Relaxation of a shock in a biased exclusion process with up to 3 particles a site

A particle hops from a site with a to a neighbour with b at rate u(a)v(b) times 4/5 to the right and 1/5 to the left, where u(1…3) = 1, 1, 1 and v(0…2) = 1, 1, 1. Detailed balance makes minus the generator similar to a symmetric H = Σhᵢ on the infinite chain. Bound Δ, the infimum of its positive spectrum over finite changes to the empty chain, the full chain and the kink that is empty on the left and full on the right.

All bounds are rounded outwards (lower ones down, upper ones up). The percentage width comes from the printed bounds, as does the percentage after “more than”, which is rounded up.

By occupations, minus the generator has these nonzero blocks on one bond:
01 10 (and 1 more with this spectrum): [[1,−1], [−4,4]]/5, eigenvalues 0, 1
02 11 20 (and 1 more with this spectrum): [[1,−1,0], [−4,5,−1], [0,−4,4]]/5, eigenvalues 0, 3/5, 7/5
03 12 21 30: [[1,−1,0,0], [−4,5,−1,0], [0,−4,5,−1], [0,0,−4,4]]/5, characteristic polynomial x(x − 1)(25x² − 50x + 17), eigenvalues 0, (5 − 2√2)/5, 1, (5 + 2√2)/5
The largest eigenvalue of any block is at most 8/5. The slowest blocks on two bonds are
001 010 100 (and 1 more with this spectrum): [[1,−1,0], [−4,5,−1], [0,−4,4]]/5, eigenvalues 0, 3/5, 7/5
002 011 020 101 110 200 (and 1 more with this spectrum): [[1,−1,0,0,0,0], [−4,6,−1,−1,0,0], [0,−4,5,0,−1,0], [0,−4,0,5,−1,0], [0,0,−4,−4,9,−1], [0,0,0,0,−4,4]]/5, characteristic polynomial x(x − 1)(25x² − 50x + 17)(25x² − 75x + 42), eigenvalues 0, (5 − 2√2)/5, (15 − √57)/10, 1, (5 + 2√2)/5, …
3 particles (and 1 more with this spectrum): characteristic polynomial x(25x² − 40x + 11)(25x² − 60x + 31)(25x² − 75x + 46)(25x³ − 125x² + 180x − 68), eigenvalues 0, (4 − √5)/5, 0.593, (6 − √5)/5, (15 − √41)/10, …
4 particles (and 1 more with this spectrum): eigenvalues 0, 0.424, 0.661, 0.783, 0.829, …

Upper bounds. A lone particle or hole has the band w(1 − (4/5)cos k), with w = 1, so Δ ≤ 1/5. A kink's sector has exactly one zero mode, so by min–max the second level of any truncation is at least Δ. The configurations …0033…, …001233…, …0010233…, …002133…, …0013233… give [[1,−1,0,0,0], [−4,7,−1,−1,−1], [0,−4,7,0,0], [0,−4,0,7,0], [0,−4,0,0,7]]/5, whose lowest level is about 0.0409 and whose second is at most 0.824. A droplet, a few particles in the empty chain or holes in the full one, has no zero mode, so its first level counts. It is taken up to translation, at k = 0. Keeping more and more configurations, and leaving out sectors that repeat a last bound:
sector of | configurations kept | Δ ≤ | seconds, including any abandoned larger truncations
…0033… | 5, 22, 198 | 0.824, 0.375, 0.227 | 0.6
…00133… | 7, 27, 232 | 0.785, 0.452, 0.270 | 0.7
…00200… | 3, 5, 9, 15, 31 | 0.443, 0.382, 0.363, 0.361, 0.361 | 0.04
…00300… | 6, 15, 45, 120, 496 | 0.549, 0.485, 0.468, 0.467, 0.467 | 1
…003100… | 10, 31, 122, 441 | 0.782, 0.585, 0.554, 0.552 | 1

Lower bounds. Let εₘ be the least nonzero level of m consecutive terms with open ends. Terms more than 1 apart commute, so their products are ≥ 0, and ‖h‖ ≤ 8/5. Squaring the block and adding its translates, as Knabe did, then gives Δ ≥ (mεₘ − 8/5)/(m − 1), which no length below makes positive. Gosset and Mozgunov's weights j(m + 1 − j) on the terms give (35/32)(ε₅ − 8/35) at m = 5. More flexibly, a semidefinite program makes Σᵢⱼhᵢhⱼ/(m − |i − j|) − γΣhᵢ/m + Y⊗1 − 1⊗Y ≥ 0 on the block, where Y acts on the excited states of m − 1 terms, within each class of strings that they connect. Over all translates Y cancels and only distant products are missing, so H² ≥ γH and Δ ≥ γ.
m | largest matrix | εₘ ≥ | particles in it | Gosset–Mozgunov | unknowns in Y | γ | seconds
2 | 12 | 0.3527 | 3 | none | 14 | 0.171 | 0.06
3 | 44 | 0.2970 | 6 | none | 258 | 0.1918 | 0.3
4 | 155 | 0.2686 | 6 | none | 3918 | 0.1945 | 18
5 | 580 | 0.2479 | 9 | 0.0211 | – | not run | 1

What mattered at m = 3. Each version of that inequality is limited by a worst block state (uncertified), whose products at distance 0, 1, … add up to about the best γ, in units of its energy. With Y = 0 it has 28, 44, 28% of its energy on successive terms (averaged over degenerate states), whereas Y forces equal shares.
version | % of its energy in the leading parts of h, by particles n on the bond | products by distance | γ
Y = 0 | n = 3: 38, n = 1: 23, n = 5: 23, n = 2: 8, the rest: 8 | 0.772, −0.666, ≈0 | 0.106
no products beyond distance 1 | n = 1: 31, n = 5: 31, n = 3: 28, n = 2: 5, the rest: 5 | 0.847, −0.665 | 0.181
full | n = 1: 34, n = 5: 34, n = 3: 22, n = 2: 5, the rest: 5 | 0.868, −0.679, 0.003 | 0.1918

So 0.1945 ≤ Δ ≤ 1/5, a width of 2.8% of the upper bound. No kink or droplet has a positive level more than 2.8% below the lower of the lone particle's and hole's bands.